Lower bounds from smaller clusters, for charges (+4, +1, −2, −3) of masses (10, 10, 2, 1)

Four point charges move in continuous three-dimensional space, with H = Σ pᵢ²/2mᵢ + Σᵢ<ⱼ qᵢqⱼ/rᵢⱼ and ħ = 1. Particles 1 to 4 have charges +4, +1, −2, −3 and masses 10, 10, 2, 1. E is the bottom of the spectrum, at zero total momentum. Labels such as 13 name groups of particles. Bound E by splitting H.

Bounds are rounded outwards (lower ones down, upper ones up). Gaps, and percentages of them, come from the printed numbers.

If H is split into pieces, E is at least the sum of their ground energies. An attraction −g/r with kinetic energy νk²/2, where the momentum k is conjugate to the separation, has the ground energy −g²/(2ν). An isolated pair has ν = 1/mᵢ + 1/mⱼ:
attracting pairs | g | ν | energy alone
13 | 8 | 0.6 | −160/3
14 | 12 | 1.1 | −65.45
23 | 2 | 0.6 | −10/3
24 | 3 | 1.1 | −45/11

Drop the repulsions (12, 34) and divide each particle's kinetic energy equally among its attractions. Rounded down, the pairs get ν₁₃ = ν₂₃ = 0.3; ν₁₄ = ν₂₄ = 0.55, so E ≥ −½[64/0.3 + 144/0.55 + 4/0.3 + 9/0.55] ≥ −252.43. Better, particle 1 gives 0.92 to 13 and 0.08 to 14; 2 gives 0.87 to 23 and 0.13 to 24; 3 gives 0.9 to 13 and 0.1 to 23; 4 gives 0.81 to 14 and 0.19 to 24. Then ν₁₃ = 0.542; ν₁₄ = 0.818; ν₂₃ = 0.137; ν₂₄ = 0.203, and E ≥ −½[64/0.542 + 144/0.818 + 4/0.137 + 9/0.203] ≥ −183.83.

At zero total momentum p₁ can be eliminated, and any combination Σcₙpₙ with cⱼ − cᵢ = 1 (and c₁ = 0) is conjugate to the separation of i and j. A semidefinite program picks
k₁₃ = 0.227p₂ + p₃ + 0.091p₄, ν₁₃ = 0.562
k₁₄ = 0.159p₂ + 0.064p₃ + p₄, ν₁₄ = 1.007
k₂₃ = −0.596p₂ + 0.404p₃ − 0.072p₄, ν₂₃ = 0.1943
k₂₄ = −0.487p₂ − 0.058p₃ + 0.513p₄, ν₂₄ = 0.322
To three decimals, Σνk² is 0.2p₂² + 0.599p₃² + 1.097p₄² + 0.2p₂·p₃ + 0.199p₂·p₄ + 0.201p₃·p₄, and twice the kinetic energy is 0.2p₂² + 0.6p₃² + 1.1p₄² + 0.2p₂·p₃ + 0.2p₂·p₄ + 0.2p₃·p₄. Unrounded, the latter minus the former is positive semidefinite. So E ≥ −½[64/0.562 + 144/1.007 + 4/0.1943 + 9/0.322] ≥ −152.71.

A triple can also keep part of a repulsion. Each takes a positive part of the kinetic form, which fixes its three ν (rounded here, with their shares of the isolated values; the rest of each is spent in triples that lack that pair). Its energy is at least inf (hφ)/φ for its Hamiltonian h and any φ > 0 (Barta). Here log φ is a polynomial of 255 terms in compactified distances, and Bernstein expansions verify the infimum. With optimized shares:
134: potential −6.4/r₁₃ − 8.88/r₁₄ + 6/r₃₄, with ν₁₃ = 0.4534 (76%), ν₁₄ = 0.7515 (68%), ν₃₄ = 0.9686 (65%). Its pair 14 alone would have −52.46, and the triple is above −58.406.
123: potential −1.6/r₁₃ − 2/r₂₃ + 1.64/r₁₂, with ν₁₃ = 0.1461 (24%), ν₂₃ = 0.2903 (48%), ν₁₂ = 0.0575 (29%). Its pair 13 alone would have −8.761, and the triple is above −9.809.
124: potential −3.12/r₁₄ − 3/r₂₄ + 2.36/r₁₂, with ν₁₄ = 0.3481 (32%), ν₂₄ = 0.5596 (51%), ν₁₂ = 0.0784 (39%). Its pair 14 alone would have −13.98, and the triple is above −15.691.
No attraction goes to 234. So E ≥ −58.406 − 9.809 − 15.691 ≥ −83.91.

From above, 200 correlated Gaussians give E ≤ −81.77, in ball arithmetic. Relative to that energy:
pieces | E ≥ | gap | seconds
pairs, equal shares | −252.43 | 209% | –
pairs, tuned shares | −183.83 | 125% | –
pairs, mixed momenta | −152.71 | 87% | 0.02
triples | −83.91 | 2.6% | 67
Thus −83.91 ≤ E ≤ −81.77, from the row for triples. Triples close 97% of the gap that pairs leave.

The rest is uncertified. The triples' own trial energies add up to −83.58, so up to about 15% of their gap comes from bounding them, and the rest from the splitting. With the repulsions dropped, the best triples would give about −149. In the Gaussian state the repulsion is 11.0 (12) and 32.3 (34), or 61% of the pairs' gap of 70.94. Each triple's mean in that state exceeds its bound. The last column is the loss, relative to |E|, of the best splitting without that triple and its copies.
triple | mean | excess, over all copies | loss without it
134 | −57.669 | 0.737 | 45%
123 | −9.201 | 0.608 | 6.4%
124 | −14.910 | 0.781 | 13%

The relaxations' optimal ⟨1/r⟩, beside the Gaussian state's:
pairs | coupling | pairs' optimum | triples' optimum | Gaussians
12 | +4 | dropped | 3.4 | 2.76
13 | −8 | 14.2 | 11 | 10.8
14 | −12 | 11.9 | 8.9 | 8.87
23 | −2 | 10.3 | 4.1 | 2.84
24 | −3 | 9.32 | 3.9 | 2.82
34 | +6 | dropped | 5.0 | 5.38